The best order of 5 unequal ions in a linear harmonic trap

5 classical particles move on the x axis: 3 of kind A (charge q = 1, trap energy 0.5x² + 0.1x) and 2 of kind B (charge q = 2, trap energy x²). A pair at distance r adds qq′/r. Find the order in the ground state, and enclose its energy E₀.

Bounds, including the cost of other orders, are rounded outwards (lower ones down, upper ones up), and the closest rival's energy down and its slack up. Percentages come from the printed bounds.

In a fixed order each pair energy is convex in x′ − x, so it lies above its tangent at trial positions, a constant force qq′/r². The particles then decouple. With G the net force on one from the others and the linear term, minimizing kx²/2 − Gx, where k = q, gives E ≥ E_trial − Σ (kx − G)²/(2k) for that whole order. Take AAABB at −2.241, −1.375, −0.61, 0.346, 1.617. For each later particle, a row gives the distance, the pair energy and the force on that particle.
A₁ | 0.866, 1.1547344, 1.3334 | 1.631, 0.6131208, 0.3759 | 2.587, 0.7730963, 0.2988 | 3.858, 0.5184033, 0.1344
A₂ | 0.765, 1.3071895, 1.7087 | 1.721, 1.162115, 0.6753 | 2.992, 0.6684492, 0.2234
A₃ | 0.956, 2.0920502, 2.1883 | 2.227, 0.8980692, 0.4033
B₄ | 1.271, 3.1471282, 2.4761
particle | G | kx | slack
A₁ | −2.2425 | −2.241 | 1.1×10⁻⁶
A₂ | −1.374 | −1.375 | 5.0×10⁻⁷
A₃ | −0.607 | −0.61 | 4.5×10⁻⁶
B₄ | 0.6863 | 0.692 | 8.1×10⁻⁶
B₅ | 3.2372 | 3.234 | 2.6×10⁻⁶
The rows' pair energies sum to 3.0593548 + 3.1377537 + 2.9901194 + 3.1471282, and the trap adds 5.9542080. The minimum for AAABB is therefore in [18.288547, 18.288565].

trial for AAABB | lower | upper | gap/E₀
equal spacing 1 from −2.5, matched to the equilibrium | 15.6 | 18.8 | 17%
equilibrium rounded to 0.1 | 18.03 | 18.32 | 1.6%
equilibrium rounded to 0.01 | 18.2865 | 18.2888 | 0.013%
equilibrium rounded to 0.001 | 18.288547 | 18.288565 | 9.8×10⁻⁵%

The closest rival, AABBA, taken at −2.2, −1.31, −0.3, 0.9, 2.02, has the unbalanced forces 0.0192, 0.0122, −0.0348, 0.001, −0.0077, so it can't go below its energy less its slack, 18.29419 − 0.00060 = 18.29359. Certifying all 10 orders at their equilibria, in interval arithmetic, took 0.01 s.
rank | order | spacings | E, at least
1 | AAABB | 0.87, 0.77, 0.96, 1.27 | 18.288562
2 | AABBA | 0.89, 1.01, 1.20, 1.12 | 18.29407
3 | AABAB | 0.88, 1.00, 0.95, 1.03 | 18.3807
4 | ABABA | 1.14, 0.95, 0.96, 1.11 | 18.501
5 | ABBAA | 1.15, 1.20, 0.97, 0.87 | 18.559
6 | ABAAB | 1.14, 0.93, 0.73, 1.01 | 18.615
7 | BAABA | 0.98, 0.73, 0.95, 1.11 | 18.902
8 | BABAA | 1.00, 0.95, 0.97, 0.87 | 18.933
9 | BAAAB | 0.98, 0.72, 0.72, 1.00 | 19.026
10 | BBAAA | 1.25, 0.92, 0.75, 0.85 | 19.098
The first equilibrium's energy is at most 18.288563. So 18.288562 ≤ E₀ ≤ 18.288563, and the ground state is AAABB. Any other order costs at least 0.0055 more, about 0.030% of E₀.